A two-dimensional donor in a disc with a magnetic field: Temple and Lehmann bounds

In effective atomic units, H = ½(−i∇ + A)² − 1/r acts in the 2D continuum region r < 3, with ψ = 0 at r = 3. The vector potential A_φ = 0.125r describes a uniform field B = 0.25. States go as e^(imφ). Enclose E, the lowest level with m = 1. Levels are counted within that sector.

Bounds, including intermediate ones, are rounded outwards (lower ones down, upper ones up). Gaps and percentages come from the printed numbers.

If E < ρ ≤ E₂, the second level, then (H − E)(H − ρ) ≥ 0. That gives Temple's E ≥ ⟨H⟩ − variance/(ρ − ⟨H⟩) whenever ⟨H⟩ < ρ. Here ½(m/r + A_φ)² = 0.5/r² + 0.125 + 0.0078125r². The terms 0.125 + 0.0078125r² are at least 0.125. Removing the wall at r = 3 lowers every level, to the Coulomb level n = 1 + 3/2 = 5/2, so E₂ ≥ −1²/(2·2.5²) + 0.125 = 0.04500. A share 0.29 of the kinetic energy holds −1/r above its level n = 3/2, −(2/9)/0.29. The other 0.71 sees the empty cavity, whose second level exceeds 2.734, so E₂ ≥ 0.71·2.734 − (2/9)/0.29 + 0.125 ≥ 1.299. The tangent 1/r ≤ (3/8)/r² + 2/3 turns the empty cavity's Bessel order 1 into 1/2. That function's second positive zero exceeds 6.283, so E₂ ≥ 6.283²/18 − 2/3 + 0.125 ≥ 1.651. Rounding down, take ρ = 1.6.

Put r = 3x and write the radial function as r f(x). On 0 < x < 1,
  Hf = [−64x f″ − 192f′ − (384 − 144x − 81x³)f]/(1152x).
The measure is x³ dx, and f needs f(1) = 0. The first three basis functions are
  f₁ = 1 − x,  Hf₁ = −(1/6)/x + 11/24 − (1/8)x + (9/128)x² − (9/128)x³
  f₂ = x − x²,  Hf₂ = −(1/6)/x + 1/9 + (11/24)x − (1/8)x² + (9/128)x³ − (9/128)x⁴
  f₃ = x² − x³,  Hf₃ = −4/9 + ½x + (11/24)x² − (1/8)x³ + (9/128)x⁴ − (9/128)x⁵
i, j | ⟨fᵢ, fⱼ⟩ | ⟨fᵢ, Hfⱼ⟩ | ⟨Hfᵢ, Hfⱼ⟩
1, 1 | 1/60 | 1703/322560 | 21367/3538944
1, 2 | 1/105 | 137/32256 | 4121479/510935040
2, 2 | 1/168 | 587/138240 | 872999/75694080
1, 3 | 1/168 | 17/5120 | ≈0.00863181208
2, 3 | 1/252 | 4897/1330560 | ≈0.0129205310
3, 3 | 1/360 | 1217/354816 | 6512963/421724160

Alone, f₁ has ⟨H⟩ = 1703/5376 ≈ 0.3168 and variance 0.2619. Subtracting 0.2619/1.283 ≈ 0.2041 gives E ≥ 0.112.
The 2×2 secular equation 2654208ε² − 6647424ε + 1366927 = 0 has roots 0.22604 and 2.2785 (rounded up), so E ≤ 0.22604. Lehmann's vector, which maximizes the Temple bound, is near
  f = 5f₁ − 3f₂ = 5 − 8x + 3x²,
  Hf = −(1/3)/x + 47/24 − 2x + (93/128)x² − (9/16)x³ + (27/128)x⁴,
with ⟨H⟩ = 6901/29760 ≈ 0.2319 and variance 0.01530. Subtracting 0.01530/1.368 ≈ 0.0112 gives E ≥ 0.2207.
The 3×3 secular equation ε³ − 8.11837ε² + 13.6104ε − 2.65425 ≈ 0 has roots 0.22417, 2.0136 and 5.8808 (rounded up), so E ≤ 0.22417. Lehmann's vector is near
  f = 108f₁ − 108f₂ + 31f₃ = 108 − 216x + 139x² − 31x³,
  Hf = 427/18 − (95/2)x + (3389/96)x² − (305/16)x³ + (1251/128)x⁴ − (279/128)x⁵,
with ⟨H⟩ ≈ 0.22416154 and variance 3.490e-6. Subtracting 3.490e-6/1.376 ≈ 0.00000254 gives E ≥ 0.22415900.

More polynomials close the gap, which is given relative to Δ = E₂ − E ≈ 1.76:
functions | Ritz upper | Temple with Ritz's vector | Lehmann lower | gap/Δ | seconds
1 | 0.32 | 0.11 | 0.11 | 0.12 | 0.001
2 | 0.2261 | 0.2146 | 0.2211 | 0.0028 | 0.002
3 | 0.2241610 | 0.2241574 | 0.2241592 | 1.0e-6 | 0.004
4 | 0.2241609 | 0.2241586 | 0.2241598 | 6.3e-7 | 0.005
6 | 0.2241608038 | 0.2241607996 | 0.2241608017 | 1.2e-9 | 0.007

The lower bound that each floor gives, with three functions (the last is min Hψ/ψ for a polynomial with one node):
floor | ρ | Lehmann
free atom | 0.045 | no bound
shared kinetic energy | 1.299 | 0.22415868
inverse-square tangent | 1.651 | 0.22415930
local energy | 1.98 | 0.22415965
At ρ = 1.6, raising the lower bound from 0.2241592 to 0.2241608017 closes 89% of the 3-function gap.

The sector's lowest level of H + g/r is concave in g, with slope ⟨1/r⟩. Local-energy bounds put it above 0.3037 at g = 0.1, above 0.1430 at g = −0.1 and below 0.2242 at g = 0. The two chords give 0.795 ≤ ⟨1/r⟩ ≤ 0.812.